51 electrons with spin and two valleys in a two-dimensional parabolic dot

N = 51 electrons with spin and two valleys have H = Σ½(pᵢ² + rᵢ²) + ΣV(rᵢⱼ) on ℝ², in oscillator units, with V = 1/r for each of 1275 pair distances r. E is the ground-state energy.

Bounds are rounded outwards (lower ones down, upper ones up). Gaps come from the printed numbers.

Filling shells gives 4 × 1 + 8 × 2 + 12 × 3 + 16 × 4 + 11 × 5 = 175 for V = 0, of which 174 is internal. Keeping fractions x of the internal kinetic energy and y of the trap leaves 174√(xy).

Tangent: convexity in r² gives 1/r ≥ 3/(2 × 4) − r²/(2 × 4³). Over 1275 pairs that uses 51 × 1/4³ = 0.79688 of the trap, so E ≥ 1 + 174√0.20312 + 1912.5/4, at least 557.54.

Pairs: give them 0.3 of the kinetic energy and 0.87 of the trap, as 0.6p²/51 + 0.87r²/102 + 1/r each. Its levels are certified to be at least 0.4034 if even and 0.4042 if odd, and the Young diagram [4¹²,3] allows the most even pairs, (1275 − 225)/2 = 525. So E ≥ 1 + 174√(0.7 × 0.13) + 525 × 0.4034 + 750 × 0.4042 ≥ 568.42. Giving them everything, as Hall and Post do, yields 561.95.

Onsager: centre a countercharge 51 on the centre of mass, ρ = 0, with surface density ∝ √(5.2² − ρ²). In the plane its potential is at least 38.25π(1 − ρ²/54.08)/5.2, and its self-energy is 780.3π/5.2. Spreading each electron on a sphere of radius 5.2/√153 costs at most √153/5.2. As field energy is positive, ΣV + 0.854617 × ½Σρᵢ² ≥ 1 × (707.1302 − 121.3145) up to rounding, so E ≥ 1 + 174√0.145383 + 585.8157, at least 653.16.

From above, average the C(20, 11) determinants of least quanta at internal frequency Ω. By relative quanta q, with 1/r in units of √(πΩ/2):
q | pairs | ⟨1/r⟩ | product
0 | 388305/2432 | 1 | 159.665
1 | 197745/608 | 1/2 | 162.619
2 | 233847/1216 | 1/2 | 96.154
3 | 81135/304 | 3/8 | 100.084
4 | 73395/608 | 3/8 | 45.268
5 | 79905/608 | 5/16 | 41.070
6 | 53613/1216 | 5/16 | 13.778
7 | 1155/38 | 35/128 | 8.311
8 | 10395/2432 | 35/128 | 1.169
The sum is 628.118, so the energy is 1 + 87(Ω + 1/Ω) + 787.229√Ω, and Ω = 0.34 gives E ≤ 745.50.

Relative to the shift 745.50 − 175, the gaps are 33% for the tangent, 31% for pairs and 16% for Onsager, so 653.16 ≤ E ≤ 745.50.

For other N:
N | free | tangent point | tangent bound | radius | Onsager | Ω | upper
25 | 60 | 3.2 | 170.35 | 4.2 | 186.53 | 0.38 | 225.42
50 | 170 | 3.95 | 539.60 | 5.15 | 631.02 | 0.34 | 721.25
52 | 180 | 4 | 575.75 | 5.25 | 675.50 | 0.34 | 770.05
102 | 490 | 4.95 | 1756.91 | 6.45 | 2162.69 | 0.3 | 2374.11